Hydrogen in a hard sphere with a field gradient and a magnetic field

In atomic units and without spin, H = ½(p + A)² − 1/r − 9(2z² − x² − y²), with A = 4(−y, x, 0), in the continuum ball r < 1, with ψ = 0 at its wall. Enclose E, the lowest level with L_z = −1 and even parity in z. Levels are counted within that sector.

Bounds are rounded outwards (lower ones and floors down, upper ones up). Gaps come from the printed numbers.

Split off U = −9(2z² − x² − y²) + 8(x² + y²), which is at least −18 in the ball. The rest, including 4L_z, separates, and local energies bound its first levels:
level | orbital | at least | with U = −18
1 | 2p | 4.22 | −13.78
2 | 4f | 18.89 | 0.89
3 | 3p | 23.47 | 5.47
4 | 6h | 38.37 | 20.37

Try f = r(1 − r)Y(1, −1), where Y(ℓ, m) are normalized spherical harmonics with Condon–Shortley signs.
  (2z² − x² − y²)Y(1, −1) = r²[−(2/5)Y(1, −1) + (6√14/35)Y(3, −1)], and ⟨r²⟩ = 5/12.
  (x² + y²)Y(1, −1) = r²[(4/5)Y(1, −1) − (2√14/35)Y(3, −1)], and ⟨r²⟩ = 5/12.
With ⟨½p²⟩ = 21/2 and ⟨1/r⟩ = 7/4, E ≤ 10.5 − 1.75 − 4 + 1.5 + 8/3 ≤ 8.92, and the variance is 62.25. Temple's bound E ≥ ⟨H⟩ − variance/(ρ − ⟨H⟩) needs a floor ρ under level 2 but above ⟨H⟩, and 0.89 is too low.

To raise it, replace U by sU − 18(1 − s), so that every level rises with s. A floor ρ for one level then stays valid at larger s. There, each negative root of (H − ρ)v = μ(H − ρ)²v in a basis gives a floor ρ + 1/μ for one of the levels below (Lehmann). With 56 polynomials, and each s chosen beforehand from their Ritz values:
s | floor used | new floors, from level 1 | seconds, given the matrices
0.65 | 20.37 for level 4 | −0.07, 12.35, 19.66 | 0.005
1 | 19.66 for level 3 | 6.99, 18.28 | 0.004
With ρ = 18.28 as the floor for level 2, the single function f gives about 8.917 − 62.25/9.363, so E ≥ 2.2. Four orthogonal functions, each normalized, do better:
function | row of H | row of H² | coefficient
r(1 − r)Y(1, −1) | 8.917, 5.229, −3.447, 0 | 141.758, 327.208, −126.330, −67.291 | 50
r(1 − r)(r − 5/8)Y(1, −1) | 5.229, 30.405, −2.670, −2.565 | 327.208, 1551.745, −206.667, −328.712 | −10
r³(1 − r)Y(3, −1) | −3.447, −2.670, 22.510, 11.824 | −126.330, −206.667, 935.712, 2001.916 | 8
r³(1 − r)(r − 3/4)Y(3, −1) | 0, −2.565, 11.824, 61.875 | −67.291, −328.712, 2001.916, 7978.840 | −2
That mixture has ⟨H⟩ ≈ 18980.772/2668 ≈ 7.114, ⟨H²⟩ ≈ 142413.556/2668 ≈ 53.378 and variance 2.77, so 6.86 ≤ E ≤ 7.12.

Lehmann's lower bound is Temple's for the best mixture. Here it and Ritz's upper bound use polynomials in r, x, y and z that vanish at the wall, and Δ ≈ 11.3 is the distance to level 2.
degree | functions | Lehmann from 18.28 | Ritz | gap/Δ | seconds, given the matrices
2 | 1 | 2.2 | 9.0 | 0.60 | 0.004
3 | 2 | 6.76 | 7.72 | 0.085 | 0.004
4 | 4 | 6.78 | 7.20 | 0.037 | 0.004
5 | 6 | 6.987 | 7.030 | 0.0038 | 0.005
6 | 9 | 6.992 | 7.005 | 0.0012 | 0.004
8 | 16 | 6.99491 | 6.99524 | 2.9e-5 | 0.004
10 | 25 | 6.995043 | 6.995062 | 1.7e-6 | 0.004
12 | 36 | 6.995060070 | 6.995060171 | 8.9e-9 | 0.006
The first floor, 0.89, is below E itself.

The best function has ⟨2z² − x² − y²⟩ ≈ 0.00476 (f has −0.167) and ⟨x² + y²⟩ ≈ 0.232 (f has 0.333), and its largest weights are 0.94099 on Y(1, −1), 0.05786 on Y(3, −1), 0.00114 on Y(5, −1) and 9.6e-6 on Y(7, −1) (uncertified).

Scaling the applied fields:
factor | steps in s | level 2's floor before | after | lower | upper
0.1 | 1 | 20.69 | 22.33 | 7.9729 | 7.9730
0.3 | 1 | 16.29 | 20.54 | 7.5789 | 7.5790
0.7 | 2 | 7.49 | 19.44 | 7.1355 | 7.1356
1 | 2 | 0.89 | 18.28 | 6.9950 | 6.9951
1.3 | 3 | −5.71 | 17.32 | 6.9012 | 6.9013